An electron in a layer with an electric field and a magnetic field: local-energy bounds

In effective atomic units, H = −½ d²/dz² + 5z + 18(z − 0.25)² acts in the 1D continuum region 0 < z < 1, with ψ = 0 on both walls. The electric force is 5, towards the left wall. A magnetic field B = 6 lies in the plane of the walls, and the momentum along them centres its parabola at z = 0.25. Bound E, the second level, from both sides.

Bounds, including intermediate ones, are rounded outwards (lower ones down, upper ones up). Gaps and shortfalls come from the printed numbers.

Since 1.125 − 4z + 18z² ≥ 0.901, and the second level without it is at least 19.73, E ≥ 20.63.

Put z = x and write ψ = f(x). On 0 < x < 1,
  Hf = [−4f″ + (9 − 32x + 144x²)f]/8.
The boundary conditions are f(0) = 0 and f(1) = 0. Any such f with one simple node and a bounded local energy e = Hf/f is the second eigenfunction of H − e, with eigenvalue 0, so E lies between the extremes of e. The node is put at x = 1/2. For e to stay finite, f needs f″(0) = 0, f″(1) = 0 and f″(1/2) = 0.

The simplest choice is f = x − 10x³ + 15x⁴ − 6x⁵ = x(1 − x)(1 − 2x)(1 + 3x − 3x²). Then e = (249 − 5x + 21x² + 528x³ − 432x⁴)/(8 + 24x − 24x²), which is least near x = 0.36 and greatest at x = 1, so 19.7 ≤ E ≤ 45.125.

Degree 7 allows:
  f = x(1 − x)(1 − 2x)(1 + 3x + x² − 8x³ + 4x⁴) = x − 6x³ − 5x⁴ + 30x⁵ − 28x⁶ + 8x⁷,
  f′ = 1 − 18x² − 20x³ + 150x⁴ − 168x⁵ + 56x⁶,
  f″ = −36x − 60x² + 600x³ − 840x⁴ + 336x⁵,
  8·Hf = 153x + 208x² − 2310x³ + 3507x⁴ − 1778x⁵ − 1932x⁶ + 5288x⁷ − 4288x⁸ + 1152x⁹,
  e = (153 + 667x − 615x² + 328x³ + 436x⁴ − 1280x⁵ + 576x⁶)/(8 + 24x + 8x² − 64x³ + 32x⁴).
Expand both polynomials in x^j(1 − x)^(6 − j):
j | numerator | denominator | ratio
0 | 153 | 8 | 19.1
1 | 1585 | 72 | 22.0
2 | 5015 | 248 | 20.2
3 | 7598 | 368 | 20.6
4 | 6695 | 248 | 27.0
5 | 2369 | 72 | 32.9
6 | 265 | 8 | 33.1
The denominators are positive, so f has no other zero and e is a weighted mean of the ratios. Rows 0 and 6, rounded outwards, prove 19.1 ≤ E ≤ 33.2.

The next level is Δ ≈ 24.8 higher. Polynomials that share a numerical solution's node, near x = 0.4588, are fitted to flatten e about its energy. Checked exactly, they give:
degree | lower | upper | gap/Δ | seconds
7 | 19 | 34 | 0.60 | 0.006
9 | 24.32 | 25.08 | 0.031 | 0.02
11 | 24.687 | 24.739 | 0.0021 | 0.02
13 | 24.7138 | 24.7164 | 1.0e-4 | 0.03
16 | 24.7151528 | 24.7151612 | 3.4e-7 | 0.05

At E ≈ 24.715 the eigenfunction's series begins x − 7.86x³ − 0.667x⁴ + 20.3x⁵, and f begins x − 6x³ − 5x⁴ + 30x⁵. The printed f of degree 7 has ⟨z⟩ ≈ 0.5000, against 0.5122 for the eigenfunction (both uncertified). Its bounds are 0.57 Δ apart, while its mean energy is only 0.0031 Δ below E (from unrounded values). With the node held at 1/2, the fit of degree 16 gives only 19.6 ≤ E ≤ 29.4, a gap of 0.40 Δ. The comparison bound falls short of the best upper bound by 0.16 Δ (potential's minimum).

Local-energy bounds on the same level as the outer wall moves:
outer wall's z | lower | upper
0.7 | 42.846 | 42.847
0.9 | 28.415 | 28.416
1 | 24.715 | 24.716
1.3 | 20.037 | 20.038